An angle-dependent inverse-square term in three dimensions

(a) In polar coordinates in three dimensions, let K = −∇² − 1/r + V(θ)/r² with V = 11 − 16 cos θ + 2 cos²θ (ħ²/2m = 1). Decide whether K is bounded below, and if so enclose its lowest energy E₀.
(b) As in (a), with V = 6 − 16 cos θ + 10 cos²θ.
(c) As in (a), with V = 3 − 16 cos θ + 16 cos²θ.

Bounds are rounded outwards (lower ones down, upper ones up). Gaps and percentages come from the rounded numbers as printed.

(a) Let Λ be the lowest level of the angular operator H = L² + V. The radial problem has Λ/r², so by Hardy's inequality K is bounded below if Λ > −1/4, and not if Λ < −1/4. The ground state of H has no node, so work among functions of θ alone. The angular Laplacian is Δψ = ψ″ + ψ′ cot θ, with weight sin θ. With c = cos θ ∈ [−1, 1], V = 2c² − 16c + 11.

For real W(θ), integrating ‖ψ′ + Wψ‖² by parts gives H = A†A + U, with A = d/dθ + W and U = V + div W − W², where div W = W′ + W cot θ. As A†A ≥ 0, Λ ≥ inf U, and a number lies under U if the difference can be written with no negative term. With W = (bc + a) sin θ, U = b²c⁴ + 2abc³ + (a² − b² + 3b + 2)c² + (−2ab + 2a − 16)c − a² − b + 11, and inf U is largest near a = 2.99 and b = −0.738. For W = (59/20 − 7c/10) sin θ,
  div W = −21c²/10 + 59c/10 + 7/10 and W² = −49c⁴/100 + 413c³/100 − 657c²/80 − 413c/100 + 3481/400
  U = 49c⁴/100 − 413c³/100 + 649c²/80 − 597c/100 + 1199/400
  U − 149/100 = (c − 7/10)²[(1 − c)(1477/500 − 49c/100) + 121/1250] + (197/15625 − 283c/25000) ≥ 0
so Λ ≥ 149/100 = 1.49.

Take ψ = 1 + 5c + 5c², so that ψ′ = (−10c − 5) sin θ. Averaging over the normalized measure, ⟨cⁿ⁺²⟩/⟨cⁿ⟩ = (n + 1)/(n + 3) and odd moments vanish, so ⟨c²⟩ = 1/3, ⟨c⁴⟩ = 1/5 and ⟨c⁶⟩ = 1/7. Then
  norm = ⟨25c⁴ + 50c³ + 35c² + 10c + 1⟩ = 5 + 35/3 + 1 = 53/3
  kinetic = ⟨−100c⁴ − 100c³ + 75c² + 100c + 25⟩ = −20 + 25 + 25 = 30
  potential = ⟨50c⁶ − 300c⁵ − 455c⁴ + 10c³ + 227c² + 94c + 11⟩ = 50/7 − 91 + 227/3 + 11 = 59/21
and Λ ≤ (30 + 59/21)/(53/3) = 13/7 < 1.8572.

So K is bounded below. Its Friedrichs extension has E₀ = −1/(1 + 2√(Λ + 1/4))², which increases with Λ: E₀ ≥ −1/(1 + 2√(87/50))² = −1/(1 + √174/5)² > −0.0756 and E₀ ≤ −1/(1 + 2√(59/28))² = −1/(1 + √413/7)² < −0.0656.

So −0.0756 ≤ E₀ ≤ −0.0656, a gap of 13% of the binding energy. Numerically (uncertified) E₀ ≈ −0.07421. On the same scale the lower bound misses it by 1.9%, and the upper by 12%.

(b) With c = cos θ ∈ [−1, 1], V = 10c² − 16c + 6.

With W = (bc + a) sin θ, U = b²c⁴ + 2abc³ + (a² − b² + 3b + 10)c² + (−2ab + 2a − 16)c − a² − b + 6, and inf U is largest near a = 2.37 and b = −1.63. For W = (12/5 − 5c/3) sin θ,
  div W = −5c² + 24c/5 + 5/3 and W² = −25c⁴/9 + 8c³ − 671c²/225 − 8c + 144/25
  U = 25c⁴/9 − 8c³ + 1796c²/225 − 16c/5 + 143/75
  U − 73/50 = (25/9)(c² − 36c/25 + 2/5)² + 1/450 ≥ 0
so Λ ≥ 73/50 = 1.46.

Take ψ = 1 + 5c/2 + 3c²/2, so that ψ′ = (−3c − 5/2) sin θ. Averaging over the normalized measure, ⟨cⁿ⁺²⟩/⟨cⁿ⟩ = (n + 1)/(n + 3) and odd moments vanish, so ⟨c²⟩ = 1/3, ⟨c⁴⟩ = 1/5 and ⟨c⁶⟩ = 1/7. Then
  norm = ⟨9c⁴/4 + 15c³/2 + 37c²/4 + 5c + 1⟩ = 9/20 + 37/12 + 1 = 68/15
  kinetic = ⟨−9c⁴ − 15c³ + 11c²/4 + 15c + 25/4⟩ = −9/5 + 11/12 + 25/4 = 161/30
  potential = ⟨45c⁶/2 + 39c⁵ − 14c⁴ − 53c³ − 29c²/2 + 14c + 6⟩ = 45/14 − 14/5 − 29/6 + 6 = 166/105
and Λ ≤ (161/30 + 166/105)/(68/15) = 1459/952 < 1.53257.

So K is bounded below. Its Friedrichs extension has E₀ = −1/(1 + 2√(Λ + 1/4))², which increases with Λ: E₀ ≥ −1/(1 + 2√(171/100))² = −1/(1 + 3√19/5)² > −0.07651 and E₀ ≤ −1/(1 + 2√(1697/952))² < −0.07423.

So −0.07651 ≤ E₀ ≤ −0.07423, a gap of 3.1% of the binding energy. Numerically (uncertified) E₀ ≈ −0.074724. On the same scale the lower bound misses it by 2.4%, and the upper by 0.66%.

(c) With c = cos θ ∈ [−1, 1], V = 16c² − 16c + 3.

With W = (bc + a) sin θ, U = b²c⁴ + 2abc³ + (a² − b² + 3b + 16)c² + (−2ab + 2a − 16)c − a² − b + 3, and inf U is largest near a = 2.10 and b = −2.70. For W = (21/10 − 27c/10) sin θ,
  div W = −81c²/10 + 21c/5 + 27/10 and W² = −729c⁴/100 + 567c³/50 + 72c²/25 − 567c/50 + 441/100
  U = 729c⁴/100 − 567c³/50 + 251c²/50 − 23c/50 + 129/100
  U − 63/50 = (729/100)(c² − 7c/9 + 1/24)² + (1/400)(c + 5/2)² + 11/6400 ≥ 0
so Λ ≥ 63/50 = 1.26.

Take ψ = 1 + c, so that ψ′ = −sin θ. Averaging over the normalized measure, ⟨cⁿ⁺²⟩/⟨cⁿ⟩ = (n + 1)/(n + 3) and odd moments vanish, so ⟨c²⟩ = 1/3 and ⟨c⁴⟩ = 1/5. Then
  norm = ⟨c² + 2c + 1⟩ = 1/3 + 1 = 4/3
  kinetic = ⟨−c² + 1⟩ = −1/3 + 1 = 2/3
  potential = ⟨16c⁴ + 16c³ − 13c² − 10c + 3⟩ = 16/5 − 13/3 + 3 = 28/15
and Λ ≤ (2/3 + 28/15)/(4/3) = 19/10 = 1.9.

So K is bounded below. Its Friedrichs extension has E₀ = −1/(1 + 2√(Λ + 1/4))², which increases with Λ: E₀ ≥ −1/(1 + 2√(151/100))² = −1/(1 + √151/5)² > −0.0837 and E₀ ≤ −1/(1 + 2√(43/20))² = −1/(1 + √215/5)² < −0.0646.

So −0.0837 ≤ E₀ ≤ −0.0646, a gap of 24% of the binding energy. Numerically (uncertified) E₀ ≈ −0.07883. On the same scale the lower bound misses it by 6.2%, and the upper by 18%.